Temple's bound by hand for the lowest Pᵉ level of charges −2, −1, +4 with masses 2, 1, ∞

Particles 1, 2 and 3 have charges −2, −1, +4 and masses 2, 1, ∞, and move in continuous space. With ħ = 1,
H = p₁²/4 + p₂²/2 − 8/r₁ − 4/r₂ + 2/r₁₂,
where r₁ and r₂ are measured from particle 3.
The Pᵉ sector has L = 1 and even parity. It has no s orbitals, so its continuum starts at E∞ = −16, the 2p energy of the pair (1, 3). Enclose its lowest level E₁ with a single exponential, relative to the binding energy B = E∞ − E₁.

Bounds are rounded outwards (lower ones down, upper ones up). Gaps and the final percentages come from the printed numbers.

The next level. Removing the positive term 2/r₁₂ lowers the first levels to −18 (2p2p), −152/9 (2p3p), −16.5 (2p4p) and −16.32 (2p5p). On 2p2p, 2p3p and 2p4p, r₁₂ has the matrix D ≈ [1.2952, −0.43167, −0.17910; −0.43167, 3.1454, −0.93425; −0.17910, −0.93425, 5.7615], and by Cauchy–Schwarz 1/r₁₂ is at least the operator that is D⁻¹ on them and 0 elsewhere (Bazley's projection). Adding 2D⁻¹ to their energies gives [−16.3590, 0.2525, 0.0920; 0.2525, −16.1820, 0.1225; 0.0920, 0.1225, −16.1301], with eigenvalues −16.5381, −16.2323 and −15.9007. 2p5p and the higher states stay put, so, rounding down, E₂ ≥ −16.32. With no level in between, (H − E₁)(H + 16.32) ≥ 0, which is Temple's E₁ ≥ ⟨H⟩ − σ²/(−16.32 − ⟨H⟩) for a state with ⟨H⟩ < −16.32 and variance σ².

An uncorrelated function. Take φ = A exp(−8r₁ − 0.8r₂), with wⱼ = xⱼ + iyⱼ, A = w₁z₂ − z₁w₂ and θᵢ the angle at particle i:
Hφ/φ = −16.32 − 2.4/r₂ + 2/r₁₂.
Here ⟨1/r₂⟩ = 0.4 and ⟨1/r₁₂⟩ ≈ 0.39617, so ⟨H⟩ ≈ −16.3200 − 0.9600 + 0.7923 = −16.4877, which rounds up to −16.487. Also ⟨1/r₁₂²⟩ ≈ 0.20762, ⟨1/r₂²⟩ = 16/75 and ⟨1/(r₂r₁₂)⟩ ≈ 0.20847. The covariances of 1/r₂ and 1/r₁₂ are
[0.0533, 0.0500; 0.0500, 0.0507].
Weighted by the coefficients in Hφ/φ, the diagonal gives 0.3070 + 0.2028 and the cross terms −0.4800, so σ² ≈ 0.0298. Subtracting 0.0298/0.167 gives −16.666 ≤ E₁ ≤ −16.487.

A correlated function. Take φ = A exp(−8r₁ − r₂ + 0.05r₁₂):
Hφ/φ ≈ −16.5019 − 2/r₂ + 1.85/r₁₂ + 0.2 cos θ₁ + 0.05 cos θ₂.
Here ⟨1/r₂⟩ ≈ 0.4753, ⟨1/r₁₂⟩ ≈ 0.4683, ⟨cos θ₁⟩ ≈ 0.1233 and ⟨cos θ₂⟩ ≈ 0.9867, so ⟨H⟩ ≈ −16.5019 − 0.9506 + 0.8664 + 0.0247 + 0.0493 = −16.5121, which rounds up to −16.512. The covariances of 1/r₂, 1/r₁₂, cos θ₁ and cos θ₂ are
[0.0755, 0.0690, 0.0172, −0.00513; 0.0690, 0.0699, −6.03e-4, −0.00482; 0.0172, −6.03e-4, 0.198, −0.00121; −0.00513, −0.00482, −0.00121, 9.08e-4].
Weighted by the coefficients in Hφ/φ, the diagonal gives 0.3020 + 0.2392 + 0.0079 + 0.000002 and the cross terms −0.5247, so σ² ≈ 0.0244. Subtracting 0.0244/0.192 gives −16.640 ≤ E₁ ≤ −16.512.

For scale, a separate calculation with 91 Hylleraas terms gives −16.51872 ≤ E₁ ≤ −16.51801, whose upper end gives B ≈ 0.518. These are several choices of exp(−αr₁ − βr₂ + γr₁₂), some tuned on a coarse grid:
choice | α, β, γ | E₁ ≤ | σ² | E₁ ≥ | gap/B
hydrogenic | 8, 2, 0 | −16.103 | 1.06 | none, as ⟨H⟩ > −16.32 | –
tuned for ⟨H⟩ at γ = 0 | 8, 1, 0 | −16.514 | 0.03533 | −16.697 | 0.35
tuned for Temple at γ = 0 | 8, 0.8, 0 | −16.487 | 0.0298 | −16.666 | 0.35
tuned for ⟨H⟩ | 8, 1.1, 0.05 | −16.516 | 0.0269 | −16.654 | 0.27
tuned for Temple | 8, 1, 0.05 | −16.512 | 0.0244 | −16.640 | 0.25
exact cusps | 8, 2, 2/3 | −16.3843 | 1.319 | −36.9 | 40

One more term, ψ = (1 + t f) A exp(−8r₁ − r₂ + 0.05r₁₂), with t chosen for the lower bound:
f | t | E₁ ≤ | σ² | E₁ ≥ | gap/B
r₁₂² | −0.0026 | −16.513 | 0.0235 | −16.635 | 0.24
r₁r₂ cos θ₃ | 0.0073 | −16.512 | 0.0229 | −16.632 | 0.23
r₂² | 0.023 | −16.497 | 0.02374 | −16.632 | 0.26
The table leaves out f = r₁₂, (r₁ − r₂)², r₁r₂, r₁, r₂ and (r₁₂ − r₂), each of which removes under 3% of the lower bound's error. For f = r₂², in Lehmann's form, E₁ ≥ −16.32 + ‖(H + 16.32)ψ‖²/⟨ψ|H + 16.32|ψ⟩ ≈ −16.32 − (0.06131 + 0.7213t + 4.032t²)/(0.1921 + 2.751t + 3.444t²), which at t = 0.023 is at least −16.632.

Measured from −16.51801, that function's upper bound is 4.1% of B higher and its lower bound 22% lower, against 290% without repulsion. Bazley's small matrix itself gives E₁ ≥ −16.539, which is 4.1% lower, and so beats every Temple bound from these one- and two-term functions.